Which operators carry a lower bound: the out-of-plane π electrons of the cation [NH2+]=C=O

The cation CH₂NO⁺ (SMILES [NH2+]=C=O). Bond lengths in Å: N–C 1.25; C–O 1.12. We keep 4 electrons in 5 localized RHF/cc-pVDZ orbitals, and freeze the other 18. Filled in the mean field: 1 = π(C–O), 2 = π(N–C). Empty: 3 = π*(N–C–O), 4 = outer p(N) − p(O), 5 = outer π(N–C–O). Outer orbitals lie beyond the valence shells.

Let a_p and b_p remove an up and a down electron from orbital p, and E_pq = a_p†a_q + b_p†b_q. Then H = Σ h_pq E_pq + ½ Σ (pq|rs) (E_pq E_rs − δ_qr E_ps) is defined by these rounded integrals, with h_pq = h_qp and (pq|rs) = (qp|rs) = (rs|pq). Any others are set to zero. That can drop small repulsion integrals, apart from their mean field, which we add to h. With that and the rounding, this H is only a model of the active space. Energies are in millihartree.
h11 = −2132, h22 = −1962, h33 = −1645, h44 = −667, h55 = −676, h12 = −75, h13 = −2, h14 = −85, h15 = 146, h23 = 43, h24 = 150, h25 = 94, h34 = −27, h35 = −20, h45 = −101
(11|11) = 684, (11|22) = 274, (11|33) = 495, (11|44) = 355, (11|55) = 467, (22|22) = 601, (22|33) = 428, (22|44) = 463, (22|55) = 319, (33|33) = 540, (33|44) = 397, (33|55) = 401, (44|44) = 418, (44|55) = 341, (55|55) = 384
(12|12) = 11, (13|13) = 119, (14|14) = 40, (15|15) = 69, (23|23) = 91, (24|24) = 79, (25|25) = 30, (34|34) = 64, (35|35) = 44, (45|45) = 104
(11|12) = −10, (11|13) = 118, (11|14) = 70, (11|15) = −108, (11|23) = −83, (11|24) = −28, (11|25) = −12, (11|34) = 101, (11|35) = −61, (11|45) = −151, (22|13) = −67, (22|14) = 11, (22|15) = −21, (22|23) = 95, (22|24) = −107, (22|25) = −64, (22|34) = −91, (22|45) = 104, (33|12) = 19, (33|13) = −29, (33|14) = 26, (33|15) = −72, (33|23) = −49, (33|24) = −55, (33|25) = −51, (33|34) = 19, (33|35) = 5, (33|45) = −29, (44|12) = −7, (44|13) = −3, (44|14) = 29, (44|15) = −40, (44|23) = 52, (44|24) = −80, (44|25) = −38, (44|34) = −37, (44|35) = −27, (44|45) = 35, (55|12) = −5, (55|13) = 51, (55|14) = 37, (55|15) = −53, (55|23) = −27, (55|24) = −31, (55|25) = −18, (55|34) = 34, (55|35) = −29, (55|45) = −66
(12|13) = −29, (12|14) = −12, (12|15) = 5, (12|23) = −18, (12|24) = 8, (12|25) = −5, (12|35) = 16, (12|45) = 5, (13|14) = 51, (13|15) = −41, (13|24) = 2, (13|25) = 22, (13|34) = 43, (13|35) = −56, (13|45) = −71, (14|15) = −45, (14|23) = 2, (14|24) = −11, (14|25) = 3, (14|34) = 18, (14|35) = −32, (14|45) = −25, (15|23) = 17, (15|24) = 7, (15|34) = −34, (15|35) = 28, (15|45) = 30, (23|24) = −50, (23|25) = −8, (23|34) = −55, (23|35) = −17, (23|45) = 62, (24|25) = 36, (24|34) = 39, (24|35) = 19, (24|45) = −23, (25|34) = 24, (25|35) = −6, (25|45) = −13, (34|35) = −12, (34|45) = −65, (35|45) = 26

E₀ is the lowest energy of this finite-basis H for 4 electrons with total spin 0. ⟨H⟩ is linear in the moments γ_pq = ⟨E_pq⟩ and Γ(pq|rs) = ⟨E_pq E_rs⟩ − δ_qr γ_ps, the spin-free one- and two-electron reduced density matrices (RDMs). As H is real, we can take the state to be real, with γ_pq = γ_qp and Γ(pq|rs) = Γ(rs|pq) = Γ(qp|sr). Minimizing ⟨H⟩ over all values of the moments that meet a chosen set of necessary conditions is a semidefinite program, and gives a lower bound (the variational 2-RDM method, or bootstrap).

Our operators are the excitations E_pq, the triplet excitations M_pq = √6 b_p†a_q, the singlet pairs S_pq = b_q a_p + b_p a_q, the triplet pairs T_pq = √6 a_q a_p, the hole pairs S† and T†, and c_p = √2 a_p and c†. The square roots only clear fractions. Averaging a state over all directions of its spin leaves γ and Γ unchanged, so we always do so, for trial states too. Then γ and Γ determine the averages of our operators' products. Normal ordering gives
⟨E_pq†E_rs⟩ = δ_pr γ_qs + Γ(qp|rs)
⟨M_pq†M_rs⟩ = 3δ_pr γ_qs − Γ(qp|rs) − 2Γ(qs|rp)
⟨T_pq†T_rs⟩ = Γ(pr|qs) − Γ(ps|qr)

The N-representability conditions that we impose are:
- Sum rules, two for the number of electrons and one for the total spin: R = Σ γ_pp − 4, R_pq = Σ_r Γ(pq|rr) − 3γ_pq and V_pq = Σ_r Γ(pr|rq) are zero.
- Box bounds: 0 ≤ γ_pp ≤ 2, 0 ≤ Γ(pp|qq) ≤ 4, and any other γ is within ±1 and Γ within ±2.
- ⟨A†A⟩ ≥ 0 for each single operator A above.
- The square O†O has ⟨O†O⟩ ≥ 0 for every real combination O of the operators in a chosen basis, so that their moment matrix ⟨A†B⟩ is positive semidefinite. It has a block for each type of operator, and the constant 1 counts as type E. Complete blocks give the P (S, T), Q (S†, T†) and G (E, M) conditions.

This H is small enough to diagonalize, so we do that first. To make a trial state, we take the main kets of the exact lowest state, and optimize and round their amplitudes. This trial state, which we don't normalize, gives an upper bound. In its kets, pq creates the singlet pair a_p†b_q† + a_q†b_p†, and pp creates a_p†b_p†.
ψ = 1000|11 22⟩ − 99|22 33⟩ − 79|11 33⟩ + 33|11 34⟩ − 32|11 44⟩ − 29|22 34⟩ + 21|22 35⟩ − 21|22 55⟩ − 18|13 22⟩ − 16|11 45⟩ + 15|12 35⟩ + 14|22 45⟩ − 13|11 23⟩ − 13|22 44⟩ − 12|11 55⟩ − 9|12 33⟩ + 7|11 35⟩ − 6|15 22⟩ + 6|33 44⟩ − 5|12 44⟩ − 3|11 24⟩ + 3|12 34⟩ + 3|14 22⟩ + 3|33 55⟩ + 2|13 45⟩ + 2|15 23⟩ − 2|15 24⟩ − 2|24 33⟩ − 2|35 44⟩
Its energy is U ≈ −5864.720, and its correlation energy, counted from its first ket, is 36. The orbitals hold 1.97, 1.98, 0.04, 0.01 and 0.00 electrons. By the gap we mean U minus the lower bound, and by a gain or loss a rise or fall of the lower bound. We also use E₀ to judge our progress and decide when to stop.

We start with all 111 operators in the basis. The bound is then −5865.398, and the gap is 0.678. Adding the T1 and T2 conditions as well, ⟨O†O + OO†⟩ ≥ 0 for every cubic O, would leave 0.127. The question is which of our operators the bound needs, if we let the gap grow to a limit of about 3.7. Choices are made before rounding, and ties or very near ties are broken arbitrarily. Gains, losses and computed bounds follow from the rounded gaps, so a very small gain or loss shows as zero. Moments, matrix entries, weights and other diagnostics are each rounded from unrounded values, so they can disagree in the last digits, or show as zero when small. Numbers are computed in floating point unless they are called proved. Proved bounds are rounded outwards, and the windows between them come from the printed numbers, as do percentages. By the minimizer we mean the optimal moments, taken near their analytic centre if they aren't unique.

Leaving aside the smallest blocks:
block | operators | gap without it | gap with no other block
E | 26 | 1.616 | 49.8
M | 25 | 1.859 | 216.7
S | 15 | 3.25 | 3215
S† | 15 | 2.541 | 4331
T | 10 | 1.576 | 15738
T† | 10 | 0.678 | 15740

The dual solution is a certificate: it writes ⟨H⟩ as the bound plus nonnegative terms, such as weighted squares. A term's slack is its value in ψ, so the slacks add up to the gap and show where the bound, or ψ, falls short. In a tight certificate, an operator's square can therefore have a large weight only if the operator nearly annihilates ψ. A certificate's split into squares isn't unique, so squares that we quote in different places can come from different splits.

These are some of the certificate's main squares:
weight | operator | slack
180 | S34 − 0.8 S45 + 0.44 S24 − 0.34 S15 + … | 0.02
167 | E13 − 0.4 E35 + 0.29 E25 + 0.43 + … | 0.05
119 | S22† + 0.43 S23† − 0.22 S24† + 0.08 S33† + … | 0.07
89 | E23 − 0.53 E34 + 0.35 E14 − 0.24 E11 + … | 0.05
88 | S11† + 0.51 S13† + 0.16 S14† − 0.14 S15† + … | 0.06
85 | S44 + 0.61 S55 + 0.5 S33 − 0.21 S15 + … | 0.03
76 | M15 − 0.67 M14 − 0.23 M13 + 0.2 M24 + … | 0.03
75 | S24 − 0.55 S33 − 0.44 S55 − 0.37 S14 + … | 0.02
Since S34 takes an electron from the nearly empty outer p(N) − p(O), it nearly annihilates ψ, and its square averages to only 0.0077 there.
Since E13 puts an electron into the nearly full π(C–O), it nearly annihilates ψ, and its square averages to only 0.024 there.
To see why S22† and S33† go together, note that S22†|11 33⟩ = S33†|11 22⟩. These kets have amplitudes −79 and 1000 in ψ, so they cancel in S22† + 0.079 S33†. Its square averages to 0.016 in ψ, against 0.040 for S22† alone.

Losses from leaving out sum rules instead: the R_pp → 0.000; the other R_pq → 0.000; the spin rules → 0.126; all but R → 0.744.

We first remove the whole of blocks T†, c and c†, which leaves a gap of 0.678. We then try removing each operator in turn, and drop E54, E55 and M22, which add little. That leaves a gap of 0.682. From here we remove one operator at a time. Removing an operator is like adding an infinite ε to its diagonal entry in the moment matrix. As ε grows, the bound falls at the rate Z, the operator's diagonal entry in the certificate's Gram matrix. But Z shrinks as other operators take over, at first over the range r = −Z/(dZ/dε). So Zr is a rough guide to the loss. It is usually too low, and far too low if the others can't take over fully. One extra solve gives Z and r for every operator, from the interior-point solver's Hessian on the central path at a barrier weight of gap/200. The first time, we try every removal by solving again. After that we try the four with the least Zr, five at random, and those that lost least when last tried. We take the one that loses least, and the tables show it with a random sample of the others that we tried.

Next we remove E21, which leaves a gap of 0.687.

With 87 operators left, the gap is 0.687. We try 10 removals, and show 6.
operator | Z | r | Zr | loss
E43 | 0.67 | 0.012 | 0.008 | 0.009
E45 | 6.3 | 0.0015 | 0.009 | 0.010
M21 | 0.41 | 0.021 | 0.009 | 0.009
S12† | 12 | 0.00059 | 0.007 | 0.010
S22† | 123 | 0.0041 | 0.50 | 0.447
T45 | 33 | 0.00055 | 0.018 | 0.009
We remove E43, which moves an electron from π*(N–C–O) to outer p(N) − p(O).

With 86 operators left, the gap is 0.696. We try 10 removals, and show 9.
operator | Z | r | Zr | loss
E22 | 13 | 0.0012 | 0.016 | 0.015
E45 | 4.8 | 0.0024 | 0.012 | 0.016
M21 | 0.41 | 0.021 | 0.009 | 0.010
M42 | 0.10 | 0.21 | 0.021 | 0.035
M52 | 0.040 | 1.2 | 0.048 | 0.100
S12† | 11 | 0.00062 | 0.007 | 0.010
S15† | 2.8 | 0.0082 | 0.023 | 0.035
T24 | 211 | 0.0026 | 0.55 | 0.411
T45 | 36 | 0.00063 | 0.023 | 0.010
We remove M21, which moves an electron from π(C–O) to π(N–C) and flips its spin.

With 85 operators left, the gap is 0.706. We try 10 removals, and show 6.
operator | Z | r | Zr | loss
E14 | 28 | 0.00042 | 0.012 | 0.043
E22 | 13 | 0.0013 | 0.017 | 0.016
M52 | 0.036 | 1.2 | 0.043 | 0.096
S12† | 15 | 0.00068 | 0.010 | 0.047
S22† | 128 | 0.0048 | 0.61 | 5.32
T45 | 34 | 0.00063 | 0.021 | 0.009
We remove T45, which takes a triplet pair from outer p(N) − p(O) and outer π(N–C–O).
The new minimizer has Γ(45|54) = 0.0014 (0.0009 in ψ; coefficient 104 in ⟨H⟩, counting every term with this moment). For A = T45 and B = T12,
⟨A†A⟩ = Γ(44|55) − Γ(45|54) = 0
⟨A†B⟩ = Γ(14|25) − Γ(15|24) = 0.032, ⟨B†B⟩ = Γ(11|22) − Γ(12|21) = 5.85
So O = A − 0.005B has ⟨O†O⟩ = −0.00017, against 0.000076 in ψ.

Next we remove these, with the gap after each: E45 → 0.733; E11 → 0.748; E12 → 0.761; E35 → 0.768.

With 80 operators left, the gap is 0.768. We try 9 removals, and show 7.
operator | Z | r | Zr | loss
1 | 14 | 0.00076 | 0.011 | 0.013
E22 | 3.2 | 0.0030 | 0.010 | 0.012
E34 | 5.9 | 0.0014 | 0.008 | 0.009
E44 | 2.3 | 0.0038 | 0.009 | 0.012
E51 | 0.10 | 0.21 | 0.021 | 0.100
M24 | 35 | 0.00075 | 0.026 | 0.076
S22† | 133 | 0.0068 | 0.90 | 5.59
We remove E34, which moves an electron from outer p(N) − p(O) to π*(N–C–O). That makes S33† matter more: its loss rises from 4.36 to 6.86.

Next we remove E22, which leaves a gap of 0.783.

With 78 operators left, the gap is 0.783. We try 15 removals, and show 7.
operator | Z | r | Zr | loss
1 | 0.39 | 0.55 | 0.21 | 0.224
E14 | 24 | 0.00060 | 0.014 | 0.051
E15 | 87 | 0.00070 | 0.061 | 0.177
E41 | 0.082 | 0.24 | 0.020 | 0.045
E44 | 0.72 | 0.013 | 0.009 | 0.014
M12 | 0.56 | 0.036 | 0.020 | 0.032
T34 | 8.0 | 0.0059 | 0.047 | 0.181
We remove E44, which counts the electrons in outer p(N) − p(O).

With 77 operators left, the gap is 0.797. We try 16 removals, and show 9.
operator | Z | r | Zr | loss
E14 | 23 | 0.00067 | 0.015 | 0.062
E24 | 75 | 0.00044 | 0.033 | 0.089
E41 | 0.079 | 0.24 | 0.019 | 0.044
E51 | 0.10 | 0.21 | 0.021 | 0.097
M12 | 0.50 | 0.037 | 0.019 | 0.027
M13 | 25 | 0.0027 | 0.068 | 0.087
M25 | 11 | 0.0025 | 0.028 | 0.053
S15† | 4.4 | 0.010 | 0.044 | 0.066
S35† | 0.28 | 0.72 | 0.20 | 0.365
We remove M12, which moves an electron from π(N–C) to π(C–O) and flips its spin.

Next we remove these, with the gap after each: M42 → 0.859; E33 → 0.904; M24 → 0.951; M52 → 1.005; E41 → 1.066.

With 71 operators left, the gap is 1.066. We try 11 removals, and show 6.
operator | Z | r | Zr | loss
E14 | 20 | 0.0024 | 0.048 | 0.096
M15 | 28 | 0.0018 | 0.050 | 0.069
M25 | 7.1 | 0.0039 | 0.028 | 0.079
M31 | 0.24 | 0.18 | 0.043 | 0.052
M45 | 15 | 0.0094 | 0.14 | 0.299
T24 | 175 | 0.0054 | 0.95 | 1.98
We remove M31, which moves an electron from π(C–O) to π*(N–C–O) and flips its spin. That makes S11 matter more: its loss rises from 2.13 to 4.15.

Next we remove these, with the gap after each: M23 → 1.145; M15 → 1.193; M41 → 1.248; M14 → 1.325.

With 66 operators left, the gap is 1.325. We try 10 removals, and show 9.
operator | Z | r | Zr | loss
M11 | 16 | 0.0030 | 0.048 | 0.120
M13 | 1.4 | 0.038 | 0.053 | 0.119
M25 | 1.3 | 0.0087 | 0.011 | 0.084
M32 | 0.021 | 3.3 | 0.069 | 0.105
M51 | 0.012 | 3.3 | 0.040 | 0.071
M53 | 6.5 | 0.070 | 0.46 | 0.663
S15 | 79 | 0.0035 | 0.28 | 10.69
S23 | 10 | 0.019 | 0.19 | 7.41
T24 | 166 | 0.0090 | 1.5 | 65.1
We remove M51, which moves an electron from π(C–O) to outer π(N–C–O) and flips its spin.

Next we remove M13, which leaves a gap of 1.472.

With 64 operators left, the gap is 1.472. We try 9 removals, and show 7.
operator | Z | r | Zr | loss
E13 | 101 | 0.0054 | 0.55 | 0.894
M11 | 16 | 0.0025 | 0.040 | 0.087
M32 | 0.013 | 3.0 | 0.039 | 0.062
M33 | 32 | 0.0013 | 0.042 | 0.165
M43 | 5.7 | 0.059 | 0.34 | 0.600
S11† | 119 | 0.021 | 2.5 | 28.6
T34 | 21 | 0.012 | 0.25 | 363
We remove M32, which moves an electron from π(N–C) to π*(N–C–O) and flips its spin. That makes E23 matter more: its loss rises from 0.326 to 0.483.
The new minimizer has Γ(33|33) = 0.0350 (0.0317 in ψ) and Γ(33|44) = 0.0064 (0.0040 in ψ). For A = M33, B = M44, C = M55 and D = M32,
⟨A†A⟩ = 3γ33 − 3Γ(33|33) = 0.01164
⟨A†B⟩ = −Γ(33|44) − 2Γ(34|43) = −0.00856, ⟨B†B⟩ = 3γ44 − 3Γ(44|44) = 0.01553
⟨A†C⟩ = −Γ(33|55) − 2Γ(35|53) = −0.00310, ⟨B†C⟩ = −Γ(44|55) − 2Γ(45|54) = −0.00622, ⟨C†C⟩ = 3γ55 − 3Γ(55|55) = 0.00913
⟨A†D⟩ = 3γ23 − 3Γ(23|33) = −0.097, ⟨B†D⟩ = −Γ(23|44) − 2Γ(24|43) = 0.000, ⟨C†D⟩ = −Γ(23|55) − 2Γ(25|53) = 0.000, ⟨D†D⟩ = 3γ22 − 2Γ(22|33) − Γ(23|32) = 5.87
So O = A + 0.9B + 0.9C + 0.02D has ⟨O†O⟩ = −0.0010, against 0.0028 in ψ.

With 63 operators left, the gap is 1.534. We try 11 removals, and show 7.
operator | Z | r | Zr | loss
E15 | 83 | 0.0040 | 0.33 | 0.708
E23 | 109 | 0.0081 | 0.88 | 0.483
E51 | 0.060 | 1.1 | 0.066 | 0.149
M11 | 12 | 0.0044 | 0.053 | 0.093
M25 | 1.3 | 0.0077 | 0.010 | 0.077
M35 | 138 | 0.011 | 1.5 | 1.122
S13 | 10 | 0.010 | 0.10 | 10.52
We remove M25, which moves an electron from outer π(N–C–O) to π(N–C) and flips its spin.
The new minimizer has Γ(24|55) = 0.037 (0.00 in ψ; coefficient −62 in ⟨H⟩), γ55 = 0.005, Γ(22|55) = 0.004, Γ(25|52) = −0.002, Γ(25|54) = −0.037, Γ(44|55) = 0.002 and Γ(45|54) = 0.002. For O = M25 + M45,
⟨O†O⟩ = [3γ55 − 2Γ(22|55) − Γ(25|52)] + [3γ55 − 2Γ(44|55) − Γ(45|54)] − 2[2Γ(24|55) + Γ(25|54)] = 0.009 + 0.009 − 0.074 = −0.056, against 0.013 in ψ.

With 62 operators left, the gap is 1.611. We try 14 removals, and show 8.
operator | Z | r | Zr | loss
E25 | 70 | 0.0029 | 0.20 | 0.762
E42 | 0.43 | 0.39 | 0.17 | 0.537
E51 | 0.060 | 1.2 | 0.072 | 0.148
M11 | 13 | 0.0051 | 0.066 | 0.134
M33 | 13 | 0.0024 | 0.031 | 0.160
S23 | 10 | 0.028 | 0.28 | 10.26
S35 | 392 | 0.013 | 5.1 | 51.5
T12 | 0.056 | 19 | 1.1 | 35.8
We remove M11, which flips the spin in π(C–O).
The new minimizer has Γ(33|55) = 0.0044 (0.0018 in ψ) and Γ(13|51) = 0.0034 (0.0028 in ψ; coefficient −82 in ⟨H⟩). For A = M11, B = M35, C = M44 and D = M53,
⟨A†A⟩ = 3γ11 − 3Γ(11|11) = 0.0008
⟨A†B⟩ = −Γ(11|35) − 2Γ(13|51) = −0.0018, ⟨B†B⟩ = 3γ55 − 2Γ(33|55) − Γ(35|53) = 0.0068
⟨A†C⟩ = −Γ(11|44) − 2Γ(14|41) = 0.0003, ⟨B†C⟩ = −2Γ(34|45) − Γ(35|44) = 0.0052, ⟨C†C⟩ = 3γ44 − 3Γ(44|44) = 0.015
⟨A†D⟩ = −Γ(11|35) − 2Γ(13|51) = −0.0018, ⟨B†D⟩ = −3Γ(35|35) = −0.0207, ⟨C†D⟩ = −2Γ(34|45) − Γ(35|44) = 0.005, ⟨D†D⟩ = 3γ33 − 2Γ(33|55) − Γ(35|53) = 0.109
So O = A + B − 0.4C + 0.2D has ⟨O†O⟩ = −0.0034, against 0.0042 in ψ.

Next we remove these, with the gap after each: M33 → 1.912; M55 → 2.070.

With 59 operators left, the gap is 2.070. We try 10 removals, and show 6.
operator | Z | r | Zr | loss
E51 | 0.20 | 0.81 | 0.16 | 0.388
E53 | 1.2 | 0.063 | 0.076 | 28.1
M44 | 24 | 0.018 | 0.43 | 0.584
M45 | 9.4 | 0.011 | 0.10 | 0.234
S23† | 87 | 0.010 | 0.87 | 3.90
S34† | 0.69 | 1.2 | 0.83 | 1.92
We remove M45, which moves an electron from outer π(N–C–O) to outer p(N) − p(O) and flips its spin.
The new minimizer has Γ(44|55) = 0.0035 (0.0009 in ψ) and Γ(34|55) = 0.0014 (0.0004 in ψ; coefficient 68 in ⟨H⟩). For A = M35, B = M45, C = M54 and D = M53,
⟨A†A⟩ = 3γ55 − 2Γ(33|55) − Γ(35|53) = 0.0059
⟨A†B⟩ = −2Γ(34|55) − Γ(35|54) = −0.0036, ⟨B†B⟩ = 3γ55 − 2Γ(44|55) − Γ(45|54) = 0.0044
⟨A†C⟩ = −3Γ(35|45) = −0.0020, ⟨B†C⟩ = −3Γ(45|45) = −0.0052, ⟨C†C⟩ = 3γ44 − 2Γ(44|55) − Γ(45|54) = 0.018
⟨A†D⟩ = −3Γ(35|35) = −0.0211, ⟨B†D⟩ = −3Γ(35|45) = −0.0020, ⟨C†D⟩ = 3γ34 − 2Γ(34|55) − Γ(35|54) = −0.003, ⟨D†D⟩ = 3γ33 − 2Γ(33|55) − Γ(35|53) = 0.109
So O = A + 0.9B + 0.3C + 0.2D has ⟨O†O⟩ = −0.0046, against 0.0067 in ψ.

With 58 operators left, the gap is 2.304. We try 13 removals, and show 6.
operator | Z | r | Zr | loss
E31 | 1.3 | 0.36 | 0.47 | 1.18
E51 | 0.19 | 0.73 | 0.14 | 0.328
E53 | 1.3 | 0.064 | 0.083 | 28.1
M44 | 20 | 0.016 | 0.32 | 0.440
S35† | 0.24 | 1.3 | 0.31 | 0.581
T14 | 60 | 0.012 | 0.72 | 192.9
We remove E51, which moves an electron from π(C–O) to outer π(N–C–O). That makes S11 matter more: its loss rises from 6.31 to 9.39.
The new minimizer has Γ(15|24) = −0.05 (−0.01 in ψ; coefficient 14 in ⟨H⟩). For A = E15, B = E24, C = E42 and D = E51,
⟨A†A⟩ = γ55 + Γ(15|51) = 0.0037
⟨A†B⟩ = Γ(15|42) = 0.00181, ⟨B†B⟩ = γ44 + Γ(24|42) = 0.0054
⟨A†C⟩ = Γ(15|24) = −0.0543, ⟨B†C⟩ = Γ(24|24) = −0.0737, ⟨C†C⟩ = γ22 + Γ(24|42) = 1.97
⟨A†D⟩ = Γ(15|15) = −0.054, ⟨B†D⟩ = Γ(15|24) = −0.054, ⟨C†D⟩ = Γ(15|42) = 0.00, ⟨D†D⟩ = γ11 + Γ(15|51) = 1.97
So O = A + 0.9B + 0.06C + 0.05D has ⟨O†O⟩ = −0.0014, against 0.0055 in ψ.

Next we remove these, with the gap after each: E52 → 3.03; the constant → 3.48.

Every removal that we try now would take the gap past our limit, so we stop. A check of all the removals shows that the cheapest, of E32, would raise it to 3.82. We end with these 55 operators, for which the bound is −5868.20 and the gap is 3.48:
Complete blocks: S, S†
Block E: E13, E14, E15, E23, E24, E25, E31, E32, E42, E53
Block M: M34, M35, M43, M44, M53, M54
Block T: all but T45

Losses don't add. Two operators that can stand in for each other lose more together than the sum, and two that need each other lose less. We try a random 40 of the 999 pairs that share an orbital or a block. These are the three that lose most relative to the sum, the two that lose least, and two more at random:
A | B | without A | without B | without both
E13 | S34† | 0.59 | 1.88 | 2.44
E31 | T13 | 0.94 | 96.2 | 97.2
M34 | S13 | 1.84 | 10.24 | 11.21
M35 | S33 | 1.03 | 27.6 | 78.2
S12 | S12† | 3.02 | 16.69 | 58.0
S25 | S25† | 22.52 | 0.60 | 367
T12 | T13 | 35.6 | 96.2 | 115.9

The sum-of-squares certificate for the conditions that we chose, rounded to rational numbers and verified in exact arithmetic, proves E₀ ≥ −5868.21. These are some of its main squares:
weight | operator | slack
441 | S35 − 0.2 S34 − 0.15 S44 + 0.15 S15 + … | 0.13
369 | S34 − 0.66 S45 − 0.31 S44 + 0.23 S24 + … | 0.04
190 | S13† + 0.44 S11† − 0.28 S15† + 0.26 S14† + … | 0.36
110 | S55 + 0.52 S33 + 0.32 S44 − 0.12 S24 + … | 0.15
108 | S23† + 0.74 S22† − 0.36 S24† − 0.31 S11† + … | 0.33
74 | S11† + 0.42 S22† + 0.38 S12† + 0.14 S33† + … | 0.13
Note that S11†|22 33⟩ = S33†|11 22⟩. These kets have amplitudes −99 and 1000 in ψ, so they cancel in S11† + 0.099 S33†. Its square averages to 0.014 in ψ, against 0.052 for S11† alone.

With the trial state, we have proved −5868.21 ≤ E₀ ≤ −5864.72, a window of 3.49, or 10% of ψ's correlation energy. Our earlier diagonalization gave E₀ ≈ −5864.85, so the lower bound is off by 3.36 and the upper by 0.13.